Moment hierarchy for the transverse-field Ising antiferromagnet on the prismatic pentagonal lattice, J = (1, 1, 1), h = 0.5

Spins 1/2 with Pauli matrices X, Y, Z sit on the infinite prismatic pentagonal lattice (the dual of the tiling 3³.4²). Its 2D cell has three sites (A, B1, B2), and B2(−1,0) is B2 shifted by (−1,0) cells. Each cell's five bonds form three symmetry classes:
class 1, J₁ = 1: B1–B2, B1–B2(−1,0) (making chains)
class 2, J₂ = 1: A–B1, A–B2(0,−1) (making three-site paths)
class 3, J₃ = 1: A–A(1,0) (making chains)
H = Σ J ZᵢZⱼ − h Σ Xᵢ counts each bond once, with h = 0.5. Bound the ground-state energy per site, e.

Bounds and proved ranges are rounded outwards (lower ends down, upper ends up). Gaps and percentages come from the printed numbers.

Let z₁, z₂, z₃ be the means of ⟨ZZ⟩ over each class and x(A), x(B) those of ⟨X⟩ over each letter's sites. Then e = (2/3)z₁ + (2/3)z₂ + (1/3)z₃ − (1/6)x(A) − (1/3)x(B). Squares give a first bound. Products are symmetrized, so that anticommuting strings cancel, and a string outside H is bounded by ±1.
Call A site 0 and B1, B2(0,−1), A(1,0), A(−1,0) sites 1 to 4, with T₁ = Z₀Z₁+Z₀Z₂, T₂ = Z₀Z₃+Z₀Z₄ and T₃ = X₀. For V = 3.4 + 0.6 T₁ + T₂ − T₃,
  0 ≤ V² = 11.56 + 4.08 T₁ + 6.8 T₂ − 6.8 T₃ + 0.36 T₁² + 1.2 T₁T₂ − 1.2 T₁T₃ + T₂² − 2T₂T₃ + T₃².
On average T₁ = 2z₂, T₂ = 2z₃, T₃ = x(A), T₁² ≤ 4, T₁T₂ ≤ 4, T₁T₃ = 0, T₂² ≤ 4, T₂T₃ = 0 and T₃² = 1, so 8.16 z₂ + 13.6 z₃ − 6.8 x(A) ≥ −22.8.
Call B1 site 0 and B2, B2(−1,0), A sites 1 to 3, with T₁ = Z₀Z₁+Z₀Z₂, T₂ = Z₀Z₃ and T₃ = X₀. For V = 2.4 + 0.7 T₁ + T₂ − 0.7 T₃,
  0 ≤ V² = 5.76 + 3.36 T₁ + 4.8 T₂ − 3.36 T₃ + 0.49 T₁² + 1.4 T₁T₂ − 0.98 T₁T₃ + T₂² − 1.4 T₂T₃ + 0.49 T₃².
On average T₁ = 2z₁, T₂ = z₂, T₃ = x(B), T₁² ≤ 4, T₁T₂ ≤ 2, T₁T₃ = 0, T₂² = 1, T₂T₃ = 0 and T₃² = 1, so 6.72 z₁ + 4.8 z₂ − 3.36 x(B) ≥ −12.01.
Multiplying by 0.02451 and 7/72 and adding gives e ≥ −1.72647 + R, with the remainder R = 0.01334 z₁ − 0.000002 z₂ − 0.000003 z₃ + 0.000002 x(A) − 0.00667 x(B) (rounded away from zero). Since z₁ ≥ −1, z₂ ≤ 1, z₃ ≤ 1, x(A) ≥ −1 and x(B) ≤ 1, R ≥ −0.02002. So e ≥ −1.7465.

Any state bounds e from above. These repeat a unit along the given cell vectors, perhaps with commuting or disjoint gates on top, so that interval arithmetic can evaluate them on the infinite lattice.
optimized unit | repeated by | e ≤
twelve unentangled spins | (2,0) (1,−2) | −1.1283
twelve spins with 20 commuting gates exp(−iθSᶻSᶻ), one a bond, in local axes | (2,0) (1,−2) | −1.1422
one 15-site and one 3-site cluster | (3,0) (1,−2) | −1.1383
one 15-site and one 3-site cluster joined by four 4-site gates | (3,0) (1,−2) | −1.1482

The matrix ⟨P†Q⟩ over any list of operators is positive semidefinite in every state. A ground state averaged over symmetries keeps its energy, so entries can be equated under translations and 4 point operations, and many vanish or coincide by spin symmetries and time reversal. Optimizing over the remaining entries, or moments, is a semidefinite program, whose dual certificate is verified in interval arithmetic. Lists are centred on A and B1, with 1 included, and reach is the sum of an operator's sites' distances from the centre, in bonds. For example, with A, B1, A(1,0), B2(0,−1) as sites 0 to 3, the matrix's real part includes
P \ Q | Z₀ | Z₁ | Z₂ | Z₃ | iY₀
Z₀ | 1 | z₂ | z₃ | z₂ | x(A)
Z₁ | z₂ | 1 | ⟨Z₁Z₂⟩ | ⟨Z₁Z₃⟩ | 0
Z₂ | z₃ | ⟨Z₁Z₂⟩ | 1 | ⟨Z₁Z₂⟩ | 0
Z₃ | z₂ | ⟨Z₁Z₃⟩ | ⟨Z₁Z₂⟩ | 1 | 0
iY₀ | x(A) | 0 | 0 | 0 | 1

rung | operators added (how many at each centre) | moments | e ≥ | relative gap to −1.1482 | uncertified z₁, z₂, z₃, x(A), x(B) | seconds
1 | X, Y, Z to reach 1 (15+12); H's own bond strings to reach 1 (4+3) | 33 | −1.7157 | 49% | −0.97, −0.97, −0.97, 0.18, 0.20 | <0.1
2 | X, Y, Z to reach 2 (45+33); H's own bond strings to reach 4 (18+13) | 155 | −1.3446 | 17% | −0.79, −0.70, −0.68, 0.24, 0.26 | <0.1
3 | other Pauli strings on bonds to reach 1 (32+24) | 291 | −1.3340 | 16% | −0.80, −0.70, −0.68, 0.20, 0.23 | 0.2
4 | products of spins two steps apart to reach 2 (144+90) | 1023 | −1.1611 | 1.1% | −0.78, −0.51, −0.24, 0.62, 0.36 | 1
5 | three-spin products to reach 2 (162+81) | 1201 | −1.1589 | 0.93% | −0.80, −0.50, −0.20, 0.63, 0.35 | 3
6 | H's own bond strings to reach 5 (32+25); other Pauli strings on bonds to reach 3 (112+80); products of spins two steps apart to reach 3 (216+144) | 4348 | −1.1550 | 0.59% | −0.84, −0.50, −0.13, 0.65, 0.32 | 21
Three-spin products live on connected triples.

Starting from rung 5's −1.1589, each group of operators is either dropped or extended by one shell, and the extensions' gains were used to choose rung 6:
operators | e ≥ if dropped | next reach (how many) | moments | e ≥ if extended
X, Y, Z | −1.1594 | 3 (87+69) | 2559 | −1.1573
H's own bond strings | −1.2022 | 5 (32+25) | 1735 | −1.1578
other Pauli strings on bonds | −1.1599 | 3 (112+80) | 2817 | −1.1570
products of spins two steps apart | −1.1766 | 3 (216+144) | 2366 | −1.1568
three-spin products | −1.1611 | not run | – | –
Dropping H's own bond strings costs most, 0.0433 or 405% of that rung's gap. Of the extensions that were run, that of products of spins two steps apart gains most, 0.0021 or 20% of that rung's gap. Adding other Pauli strings on bonds gained 0.0106 at first, but only 0.001 of that is lost by dropping them now.

Rung 6 raises the −1.7465 worked out above to −1.1550, with a separate certificate that isn't printed. So −1.1550 ≤ e ≤ −1.1482, which is 0.0199 to 0.0267 below the unentangled state's −1.1283. Diagonalizing 12 sites with periods (3,−1) (1,1) gives an uncertified −1.1203, which the upper bound rules out for the infinite lattice. Minimizing and maximizing a mean under rung 5 and e ≤ −1.1482 bounds it too.
symmetry-averaged mean | rung 6, uncertified | best trial state | proved range
z₁ | −0.843 | −0.936 | −0.968 to −0.462
z₂ | −0.503 | −0.540 | −0.697 to −0.303
z₃ | −0.133 | 0.099 | not run
x(A) | 0.649 | 0.716 | not run
x(B) | 0.316 | 0.233 | 0.165 to 0.547
ZZ on A–B2 (2 steps) | 0.406 | not run | 0.125 to 0.628
ZZ on A–B1(1,0) (2 steps) | −0.319 | not run | −0.608 to 0.281
ZZ on A–B2(1,0) (3 steps) | 0.377 | not run | −0.127 to 0.634
ZZ on A–A(0,1) (3 steps) | −0.239 | not run | not run
ZZ on A–A(1,1) (4 steps) | −0.146 | not run | not run

At other values of h, rung 5 and a state with commuting gates, its repeating unit and angles chosen afresh for each row, give these bounds, beside some of the rung's uncertified means:
h | e ≥ | e ≤ | relative gap | x(A) | x(B) | ZZ on A–B2
0.1 | −1.0224 | −1.0182 | 0.41% | 0.63 | 0.05 | 0.57
0.3 | −1.0806 | −1.0721 | 0.79% | 0.65 | 0.18 | 0.49
0.7 | −1.2569 | −1.2275 | 2.4% | 0.61 | 0.50 | 0.29
0.9 | −1.3717 | −1.3281 | 3.3% | 0.62 | 0.61 | 0.23
1.3 | −1.6436 | −1.5790 | 4.1% | 0.70 | 0.76 | 0.16